OH⁸⁺ at a bond length of 0.25: bounding the mean distance from the nucleus of charge 8 from both sides by a moment bootstrap

An electron moves around two fixed nuclei on the z axis: A, of charge 8, at z = −0.125, and B, of charge 1, at z = 0.125. Its distances are a from A and b from B. E is the ground-state energy. In atomic units, without the constant Coulomb energy between A and B,
  H = −∇²/2 + V, with V = −8/a − 1/b.
Take it as known from a trial state that E ≤ −35.8536. The trial state's other means are not bounds, however. The task is to bound the mean distance from the nucleus of charge 8 in the exact state, without a basis set.

Use the prolate spheroidal coordinates λ = 4(a + b) and μ = 4(a − b), and let p = λ² − μ², so that λ ≥ 1, −1 ≤ μ ≤ 1 and V = 56μ/p − 72λ/p. The lowest state is unique and has no nodes, so it is a function of λ and μ. With Δ = ∇²,
  |∇λ|² = 64(λ² − 1)/p, |∇μ|² = 64(1 − μ²)/p, ∇λ·∇μ = 0, Δλ = 128λ/p, Δμ = −128μ/p.
The quantity to bound is the mean of O = λ/8 + μ/8. In the trial state, which comes from a large variational calculation, this mean is about 0.185 (computed).

Let ψ be the lowest state, ⟨X⟩ the mean of X with weight |ψ|², and g = ∇ ln ψ. For any function f, ⟨f(H − E)⟩ = 0, which after integrating by parts reads
  ⟨f|g|²/2 + f(V − E) − Δf/4⟩ = 0.
For any vector field Y, integrating by parts gives
  ⟨Y·g + div Y/2⟩ = 0,
where div(h∇v) = ∇h·∇v + hΔv. Here Y and ∇f must stay bounded near the charges, have no jumps, and grow at most like a power, so that no boundary term is left. The bootstrap keeps a few of these identities, forgets that they come from a wave function, and allows any probability distribution of the configuration and of g that satisfies them. The bound is the most extreme mean of any allowed distribution. An identity that this distribution already satisfies can't improve it alone. One that it violates may not either, if other distributions tie with it. To prove a bound, add the identities with multipliers, so that f and Y become sums. Completing the square in g gives
  ⟨f(V − E) − Δf/4 + div Y/2 − |Y|²/(2f)⟩ ≤ 0, provided that f ≥ 0.
As f ≥ 0, this stays true with E raised to −35.8536. Call the function in these brackets U. Then if O + U ≥ C everywhere, ⟨O⟩ ≥ C, and if O − U ≤ C everywhere, ⟨O⟩ ≤ C. “Proved” means that this was verified rigorously for all configurations by Bernstein subdivision. Proved bounds are rounded outwards. Limits are for ε → 0⁺, and a vanishing probability can still add to a mean that is large there. The distributions are rounded, so they meet even the kept identities only to within about 3% of their terms.

Each round scans a list of 26 simple identities for single additions, taking each f with its matching Y. It also looks for groups, by adding all the identities up to some degree and, if they gain, dropping the least useful in turn. It sets aside additions that gain too little, are numerically doubtful, or would bring more than 6 new identities or 14 in all. Of the rest it keeps the one with the largest estimate of ln(old gap/new gap)/(n + 1), even if another has a better bound. Here n is the number of identities added, and the gap is to the trial state's mean of O. Any other additions shown are picked afterwards, and only if their bounds are worse and don't nearly tie. The tests on the distributions also come afterwards, and play no part in the choice.

First the lower bound. Start with (1) and (2):
  (1) f = 1: ⟨|g|²⟩/2 + 56⟨μ/p⟩ − 72⟨λ/p⟩ − E = 0.
  (2) Y = ∇λ: ⟨∇λ·g⟩ + 64⟨λ/p⟩ = 0.
With f = 0.00006 and Y = 0.0002∇λ, ⟨O⟩ ≥ 0.019 is proved.
The allowed distribution with the smallest ⟨O⟩ is about this one (computed), which no wave function has:
  probability 1 at λ = 1.16, μ = −1 (on the axis, 0.020 from A), with g = −3.33∇λ

Round 1. Some of the candidate identities, tested on this distribution with E = −35.8536:
  (3) Y = μ∇λ: ⟨μ∇λ·g⟩ + 64⟨λμ/p⟩ = 0.
    Here the left side is 213 − 215 ≈ −2.
  (4) Y = ∇μ: ⟨∇μ·g⟩ − 64⟨μ/p⟩ = 0.
    Here the left side is 0 + 185 ≈ 185.
  (5) Y = λ∇μ: ⟨λ∇μ·g⟩ − 64⟨λμ/p⟩ = 0.
    Here the left side is 0 + 215 ≈ 215.
  (6) f = λ: ⟨λ|g|²⟩/2 − 32⟨λ/p⟩ − 72⟨λ²/p⟩ + 56⟨λμ/p⟩ − E⟨λ⟩ = 0.
    Here the left side is 412 − 107 − 280 − 188 + 42 ≈ −121.
  (7) Y = λ∇λ: ⟨λ∇λ·g⟩ + 96⟨λ²/p⟩ − 32⟨1/p⟩ = 0.
    Here the left side is −247 + 374 − 93 ≈ 34.
  (8) f = μ: ⟨μ|g|²⟩/2 + 32⟨μ/p⟩ − 72⟨λμ/p⟩ + 56⟨μ²/p⟩ − E⟨μ⟩ = 0.
    Here the left side is −355 − 93 + 242 + 162 − 36 ≈ −80.
Adding identities to those kept so far would give (computed):
  (3): no gain (meaning under about 1% of what is left to gain)
  (4): ⟨O⟩ ≥ 0.083
  (5): ⟨O⟩ ≥ 0.114
  (6) and (7): ⟨O⟩ ≥ 0.029
  (3) and (8): ⟨O⟩ ≥ 0.023
Keep (5). With f = 0.0073 and Y = 0.009∇λ + 0.0056λ∇μ, ⟨O⟩ ≥ 0.111 is proved.
The allowed distribution with the smallest ⟨O⟩ is about this one (computed), which no wave function has:
  probability 1 at λ = 1.55, μ = −0.63 (0.12 from A), with g = −1.23∇λ − 1.19∇μ
  probability 0.15ε at λ = 1, μ = ε − 1 (at A), with g = −1.23∇λ − 0.767∇μ

Round 2. Some of the candidate identities, tested on this distribution with E = −35.8536:
  (3) as above.
    Here the left side is 34.7 − 36.0 ≈ −1.3.
  (8) as above.
    Here the left side is −29.9 − 12.5 + 40.5 + 15.3 − 22.6 ≈ −9.2.
  (6) as above.
    Here the left side is 73.6 − 27.1 − 91.6 − 31.5 + 55.6 ≈ −21.0.
  (7) as above.
    Here the left side is −85 + 122 − 18 ≈ 19.
  (9) Y = μ∇μ: ⟨μ∇μ·g⟩ + 32⟨1/p⟩ − 96⟨μ²/p⟩ = 0.
    Here the left side is 14.4 + 18.4 − 26.2 ≈ 6.6.
  (4) as above.
    Here the left side is −22.9 + 24.9 ≈ 2.0.
Adding identities to those kept so far would give (computed):
  (3): ⟨O⟩ ≥ 0.116
  (3) and (8): ⟨O⟩ ≥ 0.120
  (6) and (7): ⟨O⟩ ≥ 0.133
  (3), (6), (7), (8) and (9): ⟨O⟩ ≥ 0.153
  (4): ⟨O⟩ ≥ 0.119
Keep (3), (6), (7), (8) and (9). Leaving one of them out would give, for example (computed):
  (3), (6), (8) and (9) alone: ⟨O⟩ ≥ 0.128
  (3), (6), (7) and (8) alone: ⟨O⟩ ≥ 0.139
With f = 0.00908 + 0.00159λ − 0.0079μ and Y = (0.0098 + 0.003λ − 0.0082μ)∇λ + (0.006λ − 0.007μ)∇μ, ⟨O⟩ ≥ 0.151 is proved.
The allowed distribution with the smallest ⟨O⟩ is about this one (computed), which no wave function has:
  probability 0.944 at λ = 1.59, μ = −0.58 (0.13 from A), with g = −1.19∇λ − 0.84∇μ
  probability 0.045 at λ = 1.27, μ = 1 (on the axis, 0.034 from B), with g = −1.69∇λ − 0.19∇μ
  probability 0.011 at λ = 1, μ = −0.93 (between A and B, 0.0088 from A), with g = −1.13∇λ − 0.694∇μ
  probability 0.17ε at λ = 1/ε + 1, μ = 1 (far away, on the axis, on the side of B), with g = −1.89∇λ − 3.77∇μ

Round 3. Some of the candidate identities, tested on this distribution with E = −35.8536:
  (4) as above.
    Here the left side is −15.9 + 16.1 ≈ 0.2.
  (10) f = λ²: ⟨λ²|g|²⟩/2 + 32⟨1/p⟩ − 96⟨λ²/p⟩ − 72⟨λ³/p⟩ + 56⟨λ²μ/p⟩ − E⟨λ²⟩ = 0.
    Here the left side tends to +∞.
  (11) Y = μ²∇μ: ⟨μ²∇μ·g⟩ + 64⟨μ/p⟩ − 128⟨μ³/p⟩ = 0.
    Here the left side is −5.6 − 16.1 + 9.7 ≈ −12.0.
  (12) f = μ²: ⟨μ²|g|²⟩/2 − 32⟨1/p⟩ + 96⟨μ²/p⟩ − 72⟨λμ²/p⟩ + 56⟨μ³/p⟩ − E⟨μ²⟩ = 0.
    Here the left side is 16.5 − 18.7 + 27.7 − 28.4 − 4.3 + 13.3 ≈ 6.1.
  (13) Y = μ²∇λ: ⟨μ²∇λ·g⟩ + 64⟨λμ²/p⟩ = 0.
    Here the left side is −21.7 + 25.2 ≈ 3.5.
  (14) Y = λ²∇μ: ⟨λ²∇μ·g⟩ − 64⟨λ²μ/p⟩ = 0.
    Here the left side is −39.3 + 37.7 ≈ −1.6.
Adding identities to those kept so far would give (computed):
  (4), (10) and (11): ⟨O⟩ ≥ 0.178
  (12) and (13): ⟨O⟩ ≥ 0.157
  (14): no gain
  (4): ⟨O⟩ ≥ 0.154
Keep (4), (10) and (11). Leaving one of them out would give, for example (computed):
  (4) and (10) alone: ⟨O⟩ ≥ 0.168
  (4) and (11) alone: ⟨O⟩ ≥ 0.160
With f = 0.047314 − 0.0058λ − 0.00489μ + 0.0002λ² and Y = (0.044913 − 0.003λ − 0.00346μ)∇λ + (0.04 − 0.0027λ − 0.0066μ − 0.0012μ²)∇μ, ⟨O⟩ ≥ 0.1772 is proved.
The allowed distribution with the smallest ⟨O⟩ is about this one (computed), which no wave function has:
  probability 0.577 at λ = 1.44, μ = −0.38 (0.13 from A), with g = −1.02∇λ − 0.932∇μ
  probability 0.17 at λ = 2.64, μ = −1 (on the axis, 0.21 from A), with g = −1.06∇λ − ∇μ
  probability 0.17 at λ = 2.54, μ = −0.5 (0.26 from A), with g = −1.07∇λ − 0.995∇μ
  probability 0.047 at λ = 1.17, μ = −1 (on the axis, 0.021 from A), with g = −0.982∇λ − 0.924∇μ
  probability 0.036 at λ = 4, μ = 1 (on the axis, 0.38 from B), with g = −1.31∇λ − 0.954∇μ
  probability 0.055ε at λ = 1 + ε, μ = 1 (at B), with g = −1.04∇λ − 0.801∇μ

Round 4. Some of the candidate identities, tested on this distribution with E = −35.8536:
  (15) Y = μ³∇μ: ⟨μ³∇μ·g⟩ + 96⟨μ²/p⟩ − 160⟨μ⁴/p⟩ = 0.
    Here the left side is 1.0 + 22.6 − 31.0 ≈ −7.4.
  (14) as above.
    Here the left side is −40.1 + 40.4 ≈ 0.3.
  (13) as above.
    Here the left side is −23.1 + 21.8 ≈ −1.3.
Adding identities to those kept so far would give (computed):
  (15): ⟨O⟩ ≥ 0.1808
  (14): no gain
  (13): no gain
Keep (15). With f = 0.06808 − 0.00613λ − 0.00426μ + 0.00023λ² and Y = (0.06589 − 0.003λ − 0.00257μ)∇λ + (0.06 − 0.00316λ − 0.0073μ − 0.0023μ² − 0.0007μ³)∇μ, ⟨O⟩ ≥ 0.1806 is proved.

Now the upper bound. Start with (1) and (2).
No bound is found with these alone, so the search first adds (6) and (9).
With f = 0.0003 + 0.004λ and Y = 0.007∇λ − 0.005μ∇μ, ⟨O⟩ ≤ 0.283 is proved.
The allowed distribution with the largest ⟨O⟩ is about this one (computed), which no wave function has:
  probability 0.65 at λ = 1.5, μ = −0.65 (0.11 from A), with g = −1.11∇λ − 0.516∇μ
  probability 0.35 at λ = 3.8, μ = 1 (on the axis, 0.35 from B), with g = −0.452∇λ + 0.323∇μ

Round 1. Some of the candidate identities, tested on this distribution with E = −35.8536:
  (16) Y = λμ∇μ: ⟨λμ∇μ·g⟩ + 32⟨λ/p⟩ − 96⟨λμ²/p⟩ = 0.
    Here the left side is 6.6 + 20.2 − 31.1 ≈ −4.3.
  (5) as above.
    Here the left side is −10.2 + 15.9 ≈ 5.7.
  (7) as above.
    Here the left side is −86 + 113 − 12 ≈ 15.
  (3) as above.
    Here the left side is 10.4 − 15.9 ≈ −5.5.
  (4) as above.
    Here the left side is −6.8 + 13.1 ≈ 6.3.
Adding identities to those kept so far would give (computed):
  (16): ⟨O⟩ ≤ 0.278
  (5): ⟨O⟩ ≤ 0.277
  (7): ⟨O⟩ ≤ 0.243
  (4): ⟨O⟩ ≤ 0.256
  (3), (5) and (7): ⟨O⟩ ≤ 0.205
Keep (3), (5) and (7). Leaving one of them out would give, for example (computed):
  (3) and (7) alone: ⟨O⟩ ≤ 0.237
  (3) and (5) alone: ⟨O⟩ ≤ 0.251
With f = 0.0016 + 0.00678λ and Y = (0.0052 + 0.005λ − 0.0024μ)∇λ + (0.005λ − 0.0032μ)∇μ, ⟨O⟩ ≤ 0.206 is proved.
The allowed distribution with the largest ⟨O⟩ is about this one (computed), which no wave function has:
  probability 0.805 at λ = 1.49, μ = −0.67 (0.10 from A), with g = −1.22∇λ − 0.82∇μ
  probability 0.13 at λ = 1.98, μ = 1 (on the axis, 0.12 from B), with g = −0.845∇λ − 0.446∇μ
  probability 0.065 at λ = 1.31, μ = 0.63 (0.085 from B), with g = −0.977∇λ − 0.433∇μ
  probability 0.46ε at λ = 1/ε + 1, μ = 1 (far away, on the axis, on the side of B), with g = −0.737∇λ − 0.737∇μ

Round 2. Some of the candidate identities, tested on this distribution with E = −35.8536:
  (10) as above.
    Here the left side tends to +∞.
  (17) Y = λ²∇λ: ⟨λ²∇λ·g⟩ + 128⟨λ³/p⟩ − 64⟨λ/p⟩ = 0.
    Here the left side tends to −∞.
  (4) as above.
    Here the left side is −14.0 + 14.7 ≈ 0.7.
  (18) Y = λμ∇λ: ⟨λμ∇λ·g⟩ + 96⟨λ²μ/p⟩ − 32⟨μ/p⟩ = 0.
    Here the left side is 5.8 − 43.0 + 7.3 ≈ −29.9.
Adding identities to those kept so far would give (computed):
  (10) and (17): ⟨O⟩ ≤ 0.1986
  (4): ⟨O⟩ ≤ 0.2035
  (18): no gain
Keep (10) and (17). With f = 0.00312 + 0.00682λ + 0.00007λ² and Y = (0.00593 + 0.0057λ − 0.00274μ − 0.00001λ²)∇λ + (0.006λ − 0.0033μ)∇μ, ⟨O⟩ ≤ 0.1991 is proved.
The allowed distribution with the largest ⟨O⟩ is about this one (computed), which no wave function has:
  probability 0.506 at λ = 1.27, μ = −0.63 (0.080 from A), with g = −1.25∇λ − 0.815∇μ
  probability 0.28 at λ = 3.15, μ = −0.88 (0.28 from A), with g = −1.04∇λ − 0.862∇μ
  probability 0.21 at λ = 2, μ = 1 (on the axis, 0.13 from B), with g = −0.854∇λ − 0.511∇μ
  probability 0.004 at λ = 1, μ = 0.64 (between A and B, 0.045 from B), with g = −0.986∇λ − 0.388∇μ

Round 3. Some of the candidate identities, tested on this distribution with E = −35.8536:
  (8) as above.
    Here the left side is −14.9 − 6.9 + 19.7 + 14.7 − 12.6 ≈ 0.0.
  (4) as above.
    Here the left side is −13.6 + 13.7 ≈ 0.1.
  (11) as above.
    Here the left side is −5.5 − 13.7 + 6.8 ≈ −12.4.
  (19) f = λμ: ⟨λμ|g|²⟩/2 + 56⟨λμ²/p⟩ − 72⟨λ²μ/p⟩ − E⟨λμ⟩ = 0.
    Here the left side is −31.3 + 23.9 + 29.2 − 27.2 ≈ −5.4.
  (18) as above.
    Here the left side is 43.8 − 39.0 + 6.9 ≈ 11.7.
Adding identities to those kept so far would give (computed):
  (8): no gain
  (4): ⟨O⟩ ≤ 0.1977
  (11): ⟨O⟩ ≤ 0.1962
  (18) and (19): ⟨O⟩ ≤ 0.1943
Keep (18) and (19). Leaving one of them out would give, for example (computed):
  (18) alone: ⟨O⟩ ≤ 0.1969
  (19) alone: ⟨O⟩ ≤ 0.1980
With f = −0.00016 + 0.00392λ + 0.0007λ² + 0.0013λμ and Y = (0.00202 + 0.003λ − 0.00065μ + 0.0007λ² + 0.0013λμ)∇λ + (0.003λ − 0.00092μ)∇μ, ⟨O⟩ ≤ 0.1946 is proved.
The allowed distribution with the largest ⟨O⟩ is about this one (computed), which no wave function has:
  probability 0.749 at λ = 1.72, μ = −0.47 (0.16 from A), with g = −1.12∇λ − 0.736∇μ
  probability 0.079 at λ = 4, μ = −1 (on the axis, 0.38 from A), with g = −0.961∇λ − 0.6∇μ
  probability 0.062 at λ = 3.1, μ = 1 (on the axis, 0.26 from B), with g = −0.942∇λ − 0.368∇μ
  probability 0.051 at λ = 1, μ = 0.61 (between A and B, 0.049 from B), with g = −1.16∇λ − 0.464∇μ
  probability 0.045 at λ = 1.04, μ = −0.9 (0.018 from A), with g = −1.52∇λ − 1.14∇μ
  probability 0.014 at λ = 3.5, μ = −0.8 (0.34 from A), with g = −0.972∇λ − 0.608∇μ

Round 4. Some of the candidate identities, tested on this distribution with E = −35.8536:
  (8) as above.
    Here the left side is −14.6 − 7.3 + 23.7 + 13.3 − 14.0 ≈ 1.1.
  (16) as above.
    Here the left side is 9.4 + 24.7 − 30.7 ≈ 3.4.
  (4) as above.
    Here the left side is −13.9 + 14.5 ≈ 0.6.
Adding identities to those kept so far would give (computed):
  (8): ⟨O⟩ ≤ 0.1935
  (16): ⟨O⟩ ≤ 0.1926
  (4): ⟨O⟩ ≤ 0.1930
Keep (16). With f = 0.001819 + 0.0027λ + 0.0009λ² + 0.00176λμ and Y = (0.003164 + 0.002λ − 0.00116μ + 0.0009λ² + 0.002λμ)∇λ + (0.0036λ − 0.00177μ + 0.001λμ)∇μ, ⟨O⟩ ≤ 0.1928 is proved.

Together, 0.1806 ≤ ⟨O⟩ ≤ 0.1928.